An exciton in a dielectric quantum well

Both carriers lie in the midplane of a slab of width L = 2, with 3/2 times its surroundings' permittivity, so v = 1/r + 2Σ 0.2ⁿ/√(r² + 4n²) over n ≥ 1. In excitonic units the relative motion in the continuum plane has H = −½∇² + V, with V = −v. Enclose E, the second level with angular momentum m = 0.

Bounds are rounded outwards (lower ones down, upper ones up), and coefficients so as to lower each tangent and raise the parabola. Gaps and percentages come from the printed numbers.

Near 0, v ≈ 1/r + 0.2231, and far out v ≈ 1.5/r − 1.875/r³. Since V ≥ −1.5/r, the Coulomb level with one node, n = 3/2, gives E ≥ −1.5²/(2·1.5²) = −1/2. V is convex in 1/r, so it lies above its tangent at r = 2, −0.0878 − 1.15/r. Hence E ≥ −0.0878 − 1.15²/(2·1.5²) ≥ −0.3817. V is concave in r², so it lies below the parabola −0.3383 + 0.002678r² that touches at r = 6.4. Its frequency is ω = √0.005356, so E ≤ −0.3383 + 3ω ≤ −0.1187.

Some values, each from the unrounded v:
r | r·v | V | tangent | parabola
0.09 | 1.02 | −11.3 | −12.9 | −0.338
0.3 | 1.07 | −3.55 | −3.92 | −0.338
0.8 | 1.17 | −1.46 | −1.53 | −0.337
2 | 1.32 | −0.662 | −0.663 | −0.328
3 | 1.39 | −0.463 | −0.471 | −0.314
5 | 1.45 | −0.289 | −0.318 | −0.271
8 | 1.48 | −0.184 | −0.232 | −0.167
20 | 1.50 | −0.0748 | −0.145 | 0.733

Temple's E ≥ ⟨H⟩ − variance/(ρ − ⟨H⟩) needs a floor ρ under all but two levels of m = 0. The tangent at r = 4.7, with n = 5/2, gives −0.0191 − 1.352²/(2·2.5²) ≥ −0.1654. That is used as ρ.

Lehmann's and Ritz's bounds from (1 + (α − 2)r)exp(−αr), with a geometric sequence of α chosen afresh in each row. The moments (uncertified) are Ritz's, and the variance is that of the mixture with the highest Temple bound. Gaps are relative to the binding at the best upper bound.
functions | first α | ratio | ⟨r⟩ | ⟨v⟩ | variance | lower | upper | gap/binding | seconds, given the α
2 | 0.75 | 2 | 3.19 | 0.633 | 9.8e-5 | −0.35162 | −0.35108 | 0.0015 | 0.07
3 | 0.88 | 1.2 | 3.10 | 0.644 | 1.3e-5 | −0.351342 | −0.351291 | 1.5e-4 | 0.04
4 | 0.7 | 1.3 | 3.12 | 0.644 | 2.6e-6 | −0.3513273 | −0.3513207 | 1.9e-5 | 0.04
6 | 0.7 | 1.2 | 3.11 | 0.644 | 1.6e-8 | −0.351324923 | −0.351324848 | 2.1e-7 | 0.05

So −0.351324923 ≤ E ≤ −0.351324848. Half of the variance comes from r < 2.5 with two functions, and from r < 0.82 with 6. Relative to the binding energy, the earlier lower bounds fall short of the best upper one by 42% (Coulomb) and 8.6% (tangent).

Some low levels:
m, level | tangent | parabola | lower | upper
0, 1 | −2.224 | −0.701 | −2.21510 | −2.21509
1, 1 | −0.3817 | −0.24 | −0.36556 | −0.36555
0, 2 | −0.3817 | −0.1187 | −0.35133 | −0.35132
2, 1 | −0.1654 | −0.1187 | −0.16081 | −0.16080
1, 2 | −0.1654 | −0.0689 | −0.15066 | −0.15065
0, 3 | −0.1654 | −0.0445 | −0.14562 | −0.14561
So 2p lies at least 0.0142 below 2s, with which 1/r makes it degenerate. The first two s levels' upper bounds give binding energies in the ratio 6.3, against 9 for 1/r.